Four bosons in a harmonic trap with a barrier, in one dimension

Four bosons (ħ = m = 1) move in the continuum on the whole line, in the potential v(x) = 0.5x² + 5 exp(−x²/0.25). They have the Gaussian repulsion w(r) = 0.5 exp(−4r²). E is the lowest level, and E′ the second level.

Bounds, including those on v, orbital energies and Onsager's cost, are rounded outwards (lower ones down, upper ones up). Gaps come from the printed numbers.

Cutting the line at ±5 with Neumann conditions can only lower E, and v ≥ 12.500 outside. With one, two, three or four particles out there, their repulsion dropped and the rest bounded as below, the energy is at least 5.315 + 12.500 = 17.815, 3.440 + 2 × 12.500 = 28.440, 1.685 + 3 × 12.500 = 39.185 or 4 × 12.500 = 50.000. So a lower bound for |x| < 5 holds on the whole line, up to 17.815.

Inside the cuts, orbitals 1 to 5 have energies of at least 1.685, 1.815, 3.530, 3.870, 5.271. Dropping w gives E ≥ 4 × 1.685 = 6.740.

Onsager: w is positive definite, so the four particles with countercharges 0.9, 0.8, 0.8 and 0.9 at −1.5, −0.75, 0.75 and 1.5 have energy ≥ 0, self-terms included. In place of their repulsion, v gains 0.9w(|x + 1.5|) + 0.8w(|x + 0.75|) + 0.8w(|x − 0.75|) + 0.9w(|x − 1.5|), at a cost of ½(4 + 0.9² + 0.8² + 0.8² + 0.9²)w(0) + 1.44w(0.75) + 0.64w(1.5) + 1.44w(2.25) + 0.81w(3) ≤ 1.801. The new levels inside the cuts give E ≥ 4 × 2.084 − 1.801 = 6.535, worse than dropping w.

A preliminary trial state gives E ≤ 7.29. Bazley's inequality w ≥ P[P(w + c)⁻¹P]⁻¹P − c holds for any projection P and shift c > 0. If P keeps the orbital products with energy under the cutoff 7.29 + 6c, all others stay at or above 7.29, and a finite matrix gives the bound. Projected singly, the pairs in the orbitals (1,1,1,1), even or odd under exchange, would trade means for harmonic means:
pair | number | ⟨w⟩ | 1/⟨1/(w + 0.2)⟩ − 0.2
(1,1) even | 6 | 0.111 | 0.053
First order is about 6.740 + 6 × 0.111 ≈ 7.406. The cutoff 8.49 keeps five states and gives 7.117. The best trial state's main configurations in the first eight orbitals have these uncertified weights.
orbitals | energy | in that matrix's lowest state | in the best trial state
(1,1,1,1) | 4 × 1.685 = 6.740 | 0.9003 | 0.8559
(1,1,2,2) | 2 × 1.685 + 2 × 1.815 = 7.000 | 0.0915 | 0.1212
(2,2,2,2) | 4 × 1.815 = 7.260 | 0.0081 | 0.0188
(1,1,1,3) | 3 × 1.685 + 3.530 = 8.585 | left out | 0.0011
(1,1,1,5) | 3 × 1.685 + 5.271 = 10.326 | left out | 0.0009
(1,1,3,3) | 2 × 1.685 + 2 × 3.530 = 10.430 | left out | 0.0005
(1,1,4,4) | 2 × 1.685 + 2 × 3.870 = 11.110 | left out | 0.0003
all others | – | 0.0001 | 0.0013

Rayleigh–Ritz with walls at ±5 gives upper bounds, and gaps are relative to w's effect, 0.547.
c | cutoff | Neumann states | lower | upper | gap | time
0.2 | 8.49 | 5 | 7.11 | 7.31 | 37% | 20 ms
0.5 | 10.29 | 13 | 7.204 | 7.301 | 18% | 20 ms
1 | 13.29 | 54 | 7.261 | 7.290 | 5.3% | 30 ms
2 | 19.29 | 256 | 7.2808 | 7.2875 | 1.2% | 60 ms
3 | 25.29 | 778 | 7.2849 | 7.2869 | 0.37% | 0.24 s
At the fixed cutoff 19.29, c = 0.1 gives 7.2245, c = 1 gives 7.2752, c = 2 gives 7.2808 and c = 2.2 gives only the omitted states' 19.29 − 6 × 2.2 = 6.09. Altogether 7.2849 ≤ E ≤ 7.2869.

The same method encloses the other states.
state | bound without w (inside the cuts) | main orbitals and weight | lower | upper | minus E
second level | 6.870 | (1,1,1,2), 69% | 7.6217 | 7.6245 | [0.3348, 0.3396]
third level | 7.000 | (2,2,2,2), 68% | 7.7856 | 7.7881 | [0.4987, 0.5032]

Other repulsions give:
w | E | E′ − E
0.05 exp(−4r²) | [6.80713, 6.80724] | [0.16087, 0.16114]
0.125 exp(−4r²) | [6.89537, 6.89597] | [0.20002, 0.20142]
0.25 exp(−4r²) | [7.0314, 7.0336] | [0.2500, 0.2549]
0.75 exp(−4r²) | [7.511, 7.524] | [0.398, 0.429]